Rotating before bounding: the XXZ model on an open chain of four sites

Each site has a spin ½ with Pauli matrices X, Y, Z, and a string is a product of these. Enclose the lowest eigenvalue E₀ of
  (a) H = −3X₁X₂ − 3Y₁Y₂ − 3X₂X₃ − 3Y₂Y₃ − 3X₃X₄ − 3Y₃Y₄ + Z₁Z₂ + Z₂Z₃ + Z₃Z₄
  (b) H = 4X₁X₂ + 4Y₁Y₂ + 4X₂X₃ + 4Y₂Y₃ + 4X₃X₄ + 4Y₃Y₄ + 3Z₁Z₂ + 3Z₂Z₃ + 3Z₃Z₄

Bounds, including intermediate ones, are rounded outwards (lower ones down, upper ones up). Percentages come from the rounded numbers as printed.

(a) A sum Σ aP of mutually anticommuting strings squares to Σ a², so it is at least −√(Σ a²). Splitting the terms into such groups,
  −3Y₁Y₂ − 3X₂X₃ ≥ −√(9 + 9) = −3√2
  Z₂Z₃ − 3Y₃Y₄ ≥ −√(1 + 9) = −√10
  −3Y₂Y₃ − 3X₃X₄ ≥ −√(9 + 9) = −3√2
  −3X₁X₂ + Z₁Z₂ + Z₃Z₄ ≥ −5 (term by term)
and E₀ ≥ −5 − 6√2 − √10 ≥ −16.6476.

A unitary U = exp(iθG/2) keeps the spectrum but changes this bound, so G and θ can be chosen to improve it. A string P that anticommutes with G becomes U†PU = cP + i·sPG, where c = cos θ and s = sin θ. G = Y₁Z₂X₃ with c = 0.6, s = 0.8 sends
  −3Y₁Y₂ → −1.8Y₁Y₂ + 2.4X₂X₃, −3X₂X₃ → −1.8X₂X₃ − 2.4Y₁Y₂, −3Y₃Y₄ → −1.8Y₃Y₄ − 2.4Y₁Z₂Z₃Y₄, Z₁Z₂ → 0.6Z₁Z₂ + 0.8X₁X₃, Z₂Z₃ → 0.6Z₂Z₃ − 0.8Y₁Y₃, Z₃Z₄ → 0.6Z₃Z₄ − 0.8Y₁Z₂Y₃Z₄
and gives H′ = −3X₁X₂ − 4.2Y₁Y₂ + 0.6X₂X₃ − 3Y₂Y₃ − 3X₃X₄ − 1.8Y₃Y₄ − 2.4Y₁Z₂Z₃Y₄ + 0.6Z₁Z₂ + 0.8X₁X₃ + 0.6Z₂Z₃ − 0.8Y₁Y₃ + 0.6Z₃Z₄ − 0.8Y₁Z₂Y₃Z₄.
G = X₁Z₂Y₃ with c = 0.6, s = −0.8 sends
  −3X₁X₂ → −1.8X₁X₂ + 2.4Y₂Y₃, −3Y₂Y₃ → −1.8Y₂Y₃ − 2.4X₁X₂, −3X₃X₄ → −1.8X₃X₄ − 2.4X₁Z₂Z₃X₄, 0.6Z₁Z₂ → 0.36Z₁Z₂ + 0.48Y₁Y₃, 0.8X₁X₃ → 0.48X₁X₃ + 0.64Z₂Z₃, 0.6Z₂Z₃ → 0.36Z₂Z₃ − 0.48X₁X₃, −0.8Y₁Y₃ → −0.48Y₁Y₃ + 0.64Z₁Z₂, 0.6Z₃Z₄ → 0.36Z₃Z₄ − 0.48X₁Z₂X₃Z₄, −0.8Y₁Z₂Y₃Z₄ → −0.48Y₁Z₂Y₃Z₄ + 0.64Z₁Z₄
and gives H″ = −4.2X₁X₂ + 0.6Y₂Y₃ − 4.2Y₁Y₂ + 0.6X₂X₃ − 1.8X₃X₄ − 2.4X₁Z₂Z₃X₄ − 1.8Y₃Y₄ − 2.4Y₁Z₂Z₃Y₄ + Z₁Z₂ + Z₂Z₃ + 0.36Z₃Z₄ − 0.48X₁Z₂X₃Z₄ − 0.48Y₁Z₂Y₃Z₄ + 0.64Z₁Z₄.

Grouping again,
  −4.2X₁X₂ − 2.4X₁Z₂Z₃X₄ ≥ −4.838
  Z₁Z₂ + 0.6X₂X₃ ≥ −1.167
  −4.2Y₁Y₂ − 2.4Y₁Z₂Z₃Y₄ ≥ −4.838
  Z₂Z₃ − 1.8X₃X₄ − 0.48X₁Z₂X₃Z₄ ≥ −2.115
  0.6Y₂Y₃ + 0.36Z₃Z₄ ≥ −0.7
  0.64Z₁Z₄ − 0.48Y₁Z₂Y₃Z₄ − 1.8Y₃Y₄ ≥ −1.97
so E₀ ≥ −15.628.

For an upper bound, use the original H and start from the state with X₁X₂ = Y₁Y₂ = X₃X₄ = Y₃Y₄ = 1. Apply U in turn for
  G = Y₁Z₂X₃, c₁ = 12/13, s₁ = 5/13
  G = Y₂Z₃X₄, c₂ = 12/13, s₂ = −5/13
Only products of the fixed strings have nonzero means in the starting state, so ⟨X₁X₂⟩ = ⟨X₃X₄⟩ = c₂ = 12/13, ⟨Y₁Y₂⟩ = ⟨Y₃Y₄⟩ = c₁ = 12/13, ⟨X₂X₃⟩ = s₁ = 5/13, ⟨Y₂Y₃⟩ = −s₂ = 5/13, ⟨Z₁Z₂⟩ = ⟨Z₃Z₄⟩ = −c₁c₂ = −144/169, ⟨Z₂Z₃⟩ = s₁s₂ = −25/169. This gives ⟨H⟩ = −3·(12/13) − 3·(12/13) − 3·(5/13) − 3·(5/13) − 3·(12/13) − 3·(12/13) − 144/169 − 25/169 − 144/169 = −2575/169 ≤ −15.2366.

Hence −15.628 ≤ E₀ ≤ −15.2366, a gap of 2.6% of the trial energy's depth below the spectrum's mean (at 0). Numerically (uncertified) E₀ ≈ −15.2883, so the lower bound has 87% of the slack.

(b) Grouping the terms,
  4Y₁Y₂ + 4X₂X₃ ≥ −√(16 + 16) = −4√2
  3Z₂Z₃ + 4Y₃Y₄ ≥ −√(9 + 16) = −5
  4Y₂Y₃ + 4X₃X₄ ≥ −√(16 + 16) = −4√2
  4X₁X₂ + 3Z₁Z₂ + 3Z₃Z₄ ≥ −10 (term by term)
and E₀ ≥ −15 − 8√2 ≥ −26.3138.

G = Y₁Z₂X₃ with c = 0.6, s = 0.8 sends
  4Y₁Y₂ → 2.4Y₁Y₂ − 3.2X₂X₃, 4X₂X₃ → 2.4X₂X₃ + 3.2Y₁Y₂, 4Y₃Y₄ → 2.4Y₃Y₄ + 3.2Y₁Z₂Z₃Y₄, 3Z₁Z₂ → 1.8Z₁Z₂ + 2.4X₁X₃, 3Z₂Z₃ → 1.8Z₂Z₃ − 2.4Y₁Y₃, 3Z₃Z₄ → 1.8Z₃Z₄ − 2.4Y₁Z₂Y₃Z₄
and gives H′ = 4X₁X₂ + 5.6Y₁Y₂ − 0.8X₂X₃ + 4Y₂Y₃ + 4X₃X₄ + 2.4Y₃Y₄ + 3.2Y₁Z₂Z₃Y₄ + 1.8Z₁Z₂ + 2.4X₁X₃ + 1.8Z₂Z₃ − 2.4Y₁Y₃ + 1.8Z₃Z₄ − 2.4Y₁Z₂Y₃Z₄.

Grouping again,
  4X₁X₂ + 1.8Z₂Z₃ − 2.4Y₁Y₃ ≥ −5
  1.8Z₁Z₂ + 2.4X₁X₃ ≥ −3
  5.6Y₁Y₂ + 3.2Y₁Z₂Z₃Y₄ ≥ −6.45
  −0.8X₂X₃ + 1.8Z₃Z₄ ≥ −1.97
  4Y₂Y₃ + 4X₃X₄ ≥ −5.657
  −2.4Y₁Z₂Y₃Z₄ + 2.4Y₃Y₄ ≥ −3.395
so E₀ ≥ −25.472.

For an upper bound, use the original H and start from the state with X₁X₂ = Y₁Y₂ = X₃X₄ = Y₃Y₄ = −1. Apply U in turn for
  G = Y₁Z₂X₃, c₁ = 24/25, s₁ = 7/25
  G = Y₂Z₃X₄, c₂ = 12/13, s₂ = −5/13
  G = Z₂X₃Y₄, c₃ = 40/41, s₃ = −9/41
Then ⟨X₁X₂⟩ = ⟨X₃X₄⟩ = −c₂c₃ = −480/533, ⟨Y₁Y₂⟩ = ⟨Y₃Y₄⟩ = −c₁c₃ + s₁s₂s₃ = −2433/2665, ⟨X₂X₃⟩ = −s₁c₃ − c₁s₂s₃ = −944/2665, ⟨Y₂Y₃⟩ = s₂ = −5/13, ⟨Z₁Z₂⟩ = ⟨Z₃Z₄⟩ = −c₁c₂ = −288/325, ⟨Z₂Z₃⟩ = s₁s₂c₃ + c₁s₃ = −4208/13325. This gives ⟨H⟩ = 4·(−480/533) + 4·(−2433/2665) + 4·(−944/2665) + 4·(−5/13) + 4·(−480/533) + 4·(−2433/2665) + 3·(−288/325) + 3·(−4208/13325) + 3·(−288/325) ≤ −23.7277.

Hence −25.472 ≤ E₀ ≤ −23.7277, a gap of 7.4% of the trial energy's depth below the spectrum's mean (at 0). Numerically E₀ ≈ −23.7381, so the lower bound has over 99% of the slack.